Sobolev-type inequalities for a Coulomb-plus-quartic potential in three dimensions

(a) A particle in three dimensions has H = −∇² + V with V = r⁴/4 − 16/r (ħ²/2m = 1). E₀ is its lowest energy with angular momentum ℓ = 1. Bound E₀ from below by integrals over the classically allowed region.
(b) As in (a), with V = r⁴ − 16/r.
(c) As in (a), with V = 9r⁴ − 16/r.

Bounds are rounded outwards (lower ones down, upper ones up), and integrals are rounded up. Gaps and percentages come from the rounded numbers as printed.

(a) Writing ψ = rYf(r), with Y a spherical harmonic, makes f a radial function in 5 dimensions, with ∇²f = f″ + 4f′/r and weight r⁴.

On the line, a well −v binds with energy at most κ², where κ^(2p − 1) = Cₚ∫vᵖ, C₁ = 1/2, C₂ = 3/16 and C₃ = 5/36 (Keller's sharp form of Sobolev's inequality). In the variable ln r, H ≥ μ says that the well r²(μ − V) binds with κ ≤ 3/2. V increases, so for μ = V(R) it is enough that Cₚ∫r^(2p − 1)(μ − V)ᵖ dr over (0, R) is at most (3/2)^(2p − 1).

With r = Rs, μ − V = a(1 − s⁴) + b(1/s − 1), where a = R⁴/4 and b = 16/R. Let Iₚ = ∫r^(2p − 1)(μ − V)ᵖ over (0, R).

I₁ = R²(a/3 + b/2) = R⁶/12 + 8R. At R = 0.35, with each term rounded up, that is at most 0.001 + 2.8 = 2.801, within the allowed 3, so E₀ ≥ (1/4)·0.35⁴ − 16/0.35 > −45.711.

I₂ = R⁴(a²/12 + 11ab/84 + b²/12) = R¹²/192 + 11R⁷/21 + 64R²/3. At R = 0.9, with each term rounded up, that is at most 0.01 + 0.26 + 17.28 = 17.55, within the allowed 18, so E₀ ≥ (1/4)·0.9⁴ − 16/0.9 > −17.614.

I₃ = R⁶(8a³/315 + 68a²b/1365 + ab²/24 + b³/60) = R¹⁸/2520 + 68R¹³/1365 + 8R⁸/3 + 1024R³/15. At R = 0.92, with each term rounded up, that is at most 0.01 + 0.02 + 1.37 + 53.16 = 54.56, within the allowed 2187/40, so E₀ ≥ (1/4)·0.92⁴ − 16/0.92 > −17.213.

Upper bound. The mean energy of any trial state is at least E₀. The state f = e^(−ar) has ⟨rⁿ⁺¹⟩/⟨rⁿ⟩ = (n + 5)/(2a), and kinetic energy a². So ⟨H⟩ = a² + 105/(4a⁴) − 8a, which has a minimum near a = 4.05, and a = 4 gives E₀ ≤ 16 + 105/1024 − 32 = −16279/1024 < −15.897.

So −17.213 ≤ E₀ ≤ −15.897, a gap of 8.0% of the kinetic energy (16.4). Numerically (uncertified) E₀ ≈ −15.9032. On the same scale the lower bounds −45.711, −17.614 and −17.213 miss it by 182%, 10% and 8.0%, and the upper by 0.038%.

(b) With r = Rs, μ − V = a(1 − s⁴) + b(1/s − 1), where a = R⁴ and b = 16/R.

I₁ = R²(a/3 + b/2) = R⁶/3 + 8R. At R = 0.35, with each term rounded up, that is at most 0.001 + 2.8 = 2.801, within the allowed 3, so E₀ ≥ 0.35⁴ − 16/0.35 > −45.70.

I₂ = R⁴(a²/12 + 11ab/84 + b²/12) = R¹²/12 + 44R⁷/21 + 64R²/3. At R = 0.89, with each term rounded up, that is at most 0.03 + 0.93 + 16.9 = 17.86, within the allowed 18, so E₀ ≥ 0.89⁴ − 16/0.89 > −17.36.

I₃ = R⁶(8a³/315 + 68a²b/1365 + ab²/24 + b³/60) = 8R¹⁸/315 + 1088R¹³/1365 + 32R⁸/3 + 1024R³/15. At R = 0.9, with each term rounded up, that is at most 0.01 + 0.21 + 4.6 + 49.77 = 54.59, within the allowed 2187/40, so E₀ ≥ 0.9⁴ − 16/0.9 > −17.13.

Upper bound. The state f = e^(−ar) has ⟨rⁿ⁺¹⟩/⟨rⁿ⟩ = (n + 5)/(2a), and kinetic energy a². So ⟨H⟩ = a² + 105/a⁴ − 8a, which has a minimum near a = 4.17, and a = 21/5 gives E₀ ≤ 441/25 + 3125/9261 − 168/5 < −15.62.

So −17.13 ≤ E₀ ≤ −15.62, a gap of 8.8% of the kinetic energy (17.2). Numerically (uncertified) E₀ ≈ −15.654. On the same scale the lower bounds −45.70, −17.36 and −17.13 miss it by 175%, 9.9% and 8.6%, and the upper by 0.20%.

(c) With r = Rs, μ − V = a(1 − s⁴) + b(1/s − 1), where a = 9R⁴ and b = 16/R.

I₁ = R²(a/3 + b/2) = 3R⁶ + 8R. At R = 0.35, with each term rounded up, that is at most 0.006 + 2.8 = 2.806, within the allowed 3, so E₀ ≥ 9·0.35⁴ − 16/0.35 > −45.58.

I₂ = R⁴(a²/12 + 11ab/84 + b²/12) = 27R¹²/4 + 132R⁷/7 + 64R²/3. At R = 0.79, with each term rounded up, that is at most 0.4 + 3.63 + 13.32 = 17.35, within the allowed 18, so E₀ ≥ 9·0.79⁴ − 16/0.79 > −16.75.

I₃ = R⁶(8a³/315 + 68a²b/1365 + ab²/24 + b³/60) = 648R¹⁸/35 + 29376R¹³/455 + 96R⁸ + 1024R³/15. At R = 0.795, with each term rounded up, that is at most 0.3 + 3.28 + 15.32 + 34.31 = 53.21, within the allowed 2187/40, so E₀ ≥ 9·0.795⁴ − 16/0.795 > −16.54.

Upper bound. The state f = e^(−ar) has ⟨rⁿ⁺¹⟩/⟨rⁿ⟩ = (n + 5)/(2a), and kinetic energy a². So ⟨H⟩ = a² + 945/a⁴ − 8a, which has a minimum near a = 4.77, and a = 5 gives E₀ ≤ 25 + 189/125 − 40 = −1686/125 < −13.48.

A more flexible state does better. Take f = (1 + 4r)φ with φ = e^(−6r), so that f′/φ = −24r − 2. Averaging over the normalized φ², ⟨rⁿ⁺¹⟩/⟨rⁿ⟩ = (n + 5)/12, so ⟨1/r⟩ = 3, ⟨r⟩ = 5/12, ⟨r²⟩ = 5/24, ⟨r⁴⟩ = 35/432, ⟨r⁵⟩ = 35/576 and ⟨r⁶⟩ = 175/3456. Then
  norm = ⟨16r² + 8r + 1⟩ = 10/3 + 10/3 + 1 = 23/3
  kinetic = ⟨576r² + 96r + 4⟩ = 120 + 40 + 4 = 164
  potential = ⟨144r⁶ + 72r⁵ + 9r⁴ − 256r − 128 − 16/r⟩ = 175/24 + 35/8 + 35/48 − 320/3 − 128 − 48 = −12973/48
and E₀ ≤ (164 − 12973/48)/(23/3) = −5101/368 < −13.86.

So −16.54 ≤ E₀ ≤ −13.86, a gap of 13% of the kinetic energy (21.3). Numerically (uncertified) E₀ ≈ −13.977. On the same scale the lower bounds −45.58, −16.75 and −16.54 miss it by 148%, 13% and 12%, and the upper bounds −13.48 and −13.86 by 2.3% and 0.55%.